Is there a gap in a qutrit chain with the moves 11 ↔ 20 and 12 ↔ 21?

Each site of an infinite chain has the states |0⟩, |1⟩, |2⟩, and H = Σhᵢ, where hᵢ acts on 2 consecutive sites as P₁ + P₂ + P₃, with orthogonal projectors on
P₁: 3|11⟩ − 2|20⟩
P₂: |12⟩ − |21⟩
P₃: the span of |01⟩, |02⟩, |22⟩
Bound Δ, the infimum of the positive spectrum over all finite defects and domain walls between zero-energy states.

All bounds are rounded outwards (lower ones down, upper ones up). The percentage width comes from the printed bounds, as does the percentage after “at least”, which is rounded down.

The moves conserve the count N(1) + 2N(2). Up to period 3, the repeating pattern on which no term acts is 0.

Upper bounds. H maps a finite defect in such patterns only to other shapes and positions of it, and any positive level among these is at least Δ. A search of hundreds of defects for low levels gave these examples:
- …000 10102 000… and …000 101011 000… form a closed class, which stays in place. On it 13H = [[43,−6], [−6,48]]. Here the lowest level is 3.
- …000 102 000… and …000 1011 000… form a closed class, which stays in place. On it 13H = [[30,−6], [−6,35]]. Here the lowest level is 2.
- …000 1 000… cannot move. On it H = 1.

On 3 sites, h₁+h₂ splits the strings on which it acts into connected classes:
001 (and 4 more with this spectrum): 1
011 020 (and 1 more with this spectrum): [[22,−6], [−6,17]]/13, eigenvalues 1, 2
022 (and 1 more with this spectrum): 2
110 200: [[9,−6], [−6,4]]/13, eigenvalues 0, 1
111 120 201 210: [[36,−12,−12,0], [−12,21,0,−13], [−12,0,34,0], [0,−13,0,13]]/26, characteristic polynomial 169x⁴ − 676x³ + 855x² − 358x + 18, eigenvalues 0.0579, 0.769, 1.23, 1.94
112 121 202 211 220: [[31,−13,−12,0,0], [−13,26,0,−13,0], [−12,0,34,0,0], [0,−13,0,31,−12], [0,0,0,−12,34]]/26, characteristic polynomial (x − 2)(26x² − 39x + 9)(26x² − 65x + 35), eigenvalues (39 − 3√65)/52, (65 − 3√65)/52, (39 + 3√65)/52, (65 + 3√65)/52, …
122 212 221: [[3,−1,0], [−1,2,−1], [0,−1,3]]/2, eigenvalues 1/2, 3/2, 2

A short certificate, checked exactly, is M = 0.1{h₁,h₂} + 0.9{h₂,h₃} + {h₁,h₃} + ΣᵢΣ_P aᵢ(P) Pᵢ ≥ 0, where h = ΣP:
projector | a₁, a₂, a₃ | 1 − Σa
P₁ | 0.6, 0.05, −0.33 | 0.68
P₂ | 0.4, 0.6, −0.68 | 0.68
P₃ | 0.01, 0.3, 0.01 | 0.68
The anticommutators have total weight 1 at each distance up to 2, as in H², and farther terms commute and have products ≥ 0. So the translates of M add up to at most H² − 0.68H, and Δ ≥ 0.68.

Lower bounds. Let εₘ be the least nonzero level of m consecutive terms with open ends. Terms more than 1 apart commute, so their products are ≥ 0, and ‖h‖ ≤ 1. Squaring the block and adding its translates, as Knabe did, then gives Δ ≥ (mεₘ − 1)/(m − 1), which no length below makes positive. More flexibly, a semidefinite program makes Σᵢⱼhᵢhⱼ/(m − |i − j|) − γΣhᵢ/m + Y⊗1 − 1⊗Y ≥ 0 on the block, where Y acts on the excited states of m − 1 terms, within each class of strings that they connect. Over all translates Y cancels and only distant products are missing, so H² ≥ γH and Δ ≥ γ.
m | largest matrix | εₘ ≥ | in the class of | unknowns in Y | γ | seconds
2 | 5 | 0.0579 | 111 | 5 | fails (≈ −0.65) | 0.03
3 | 12 | 0.0579 | 1110 | 45 | 0.977 | 0.08
4 | 30 | 0.0579 | 11100 | 254 | 0.999999 | 0.2
5 | 76 | 0.0579 | 111000 | – | not run | 0.09
6 | 196 | 0.0579 | 1110000 | – | not run | 0.3

What mattered at m = 4. Each version of that inequality is limited by a worst block state (uncertified), whose products at distance 0, 1, … add up to about the best γ, in units of its energy. With Y = 0 it has 50, 50, ≈0, ≈0% of its energy on successive terms, whereas Y forces equal shares.
version | % of its energy in the leading parts of h | products by distance | γ
Y = 0 | P₁: 79, P₃: 15, P₂: 6 | 1.000, −1.256, ≈0, ≈0 | none
no products beyond distance 1 | P₁: 38, P₃: 37, P₂: 25 | 1.000, −0.704 | 0.295
full | P₃: 100 | 1.000, ≈0, ≈0, ≈0 | 0.999999

So 0.999999 ≤ Δ ≤ 1, a width of under 0.001% of the upper bound. The level ε₆ ≤ 0.0580, with 50, 50, ≈0, ≈0, ≈0, ≈0% of its energy on successive terms, lies at least 94% below Δ: the ends put it inside the bulk gap.